Frustrating spins 5/2 on an edge-capped square

All 5 sites have spin s = 5/2. H = Σ J Sᵢ·Sⱼ over 6 bonds:
J = 4 on 3–4
J = 1 on 1–2, 1–4, 2–3, 2–5
J = x on 1–5
As x rises from 0, bound the first point x* at which the ground state's total spin changes.

Bounds are rounded outwards (lower ones down, upper ones up), and the intercepts and slopes of the states' lines are rounded up. Percentages come from the printed bounds.

Write H = A + xB. For x ≤ 0, Lieb–Mattis applies to the sublattices {1,3,5} and {2,4}, of spins 3×5/2 = 15/2 and 2×5/2 = 5, so S = 5/2. Let E be the lowest energy with S = 5/2, and F that of the other 12 sectors. Certified diagonalization (<0.1 s) gives, at x = 0:
S | multiplets | energy ≥ | slope ⟨B⟩ ≤
1/2 | 45 | −53.468 | −2.505
3/2 | 84 | −56.425 | 1.288
5/2 | 111 | −59.340 | 6.080
7/2 | 120 | −55.752 | 6.004
9/2 | 115 | −51.069 | 5.939
11/2 | 100 | −45.238 | 5.898
The 7 sectors left out have energy ≥ −38.187.

Split B into solvable pieces:
  S₁·S₅ ≥ −(5/2)×(5/2 + 1) = −8.75
So B ≥ −8.75. By Weyl, F ≥ −56.425 − 8.75x while E's state at x = 0 gives E ≤ −59.339 + 6.08x, so x* ≥ 2.914/14.83 ≥ 0.196.

E and F are concave, so they lie above their chords and below their states' lines ⟨A⟩ + x⟨B⟩. The spin holds while one of E's lines is under F's chords, and has changed once one of F's lines is under E's chords. A coarse scan first finds the spin changed at x = 1, so start there.
x = 1: E ≥ −54.02 with line −53.451 − 0.567x, and F ≥ −56.414 (S = 1/2) with line −52.759 − 3.654x.
  −59.339 + 6.08x minus F's chord is −2.914 at 0 and 3.155 at 1, so x* ≥ 1×2.914/6.069 ≥ 0.48.
  S = 3/2's line from x = 0, −56.424 + 1.288x, minus E's chord is 2.916 at 0 and −1.116 at 1, so x* ≤ 1×2.916/4.032 ≤ 0.73.
x = 0.6: E ≥ −55.764 with line −59.199 + 5.728x, and F ≥ −55.806 (S = 3/2) with line −56.216 + 0.686x.
  −59.199 + 5.728x minus F's chord is −2.774 at 0 and 0.0438 at 0.6, so x* ≥ 0.6×2.774/2.8178 ≥ 0.5906.
  −56.216 + 0.686x minus E's chord is 3.124 at 0 and −0.0404 at 0.6, so x* ≤ 0.6×3.124/3.1644 ≤ 0.5924.

So 0.5906 ≤ x* ≤ 0.5924. The width is 0.30% of the lower end, and Weyl's bound reached 33% of that end. To first order in x, S = 3/2 would cross at (−56.425 + 59.34)/(6.08 − 1.288) ≈ 0.608. Classical spins start to cant near 0.591. Further diagonalization finds a ground state with S = 3/2 at x = 0.594; S = 1/2 at x = 1 and 1.5; S = 3/2 at x = 2 and 3; S = 5/2 at x = 5 and 10.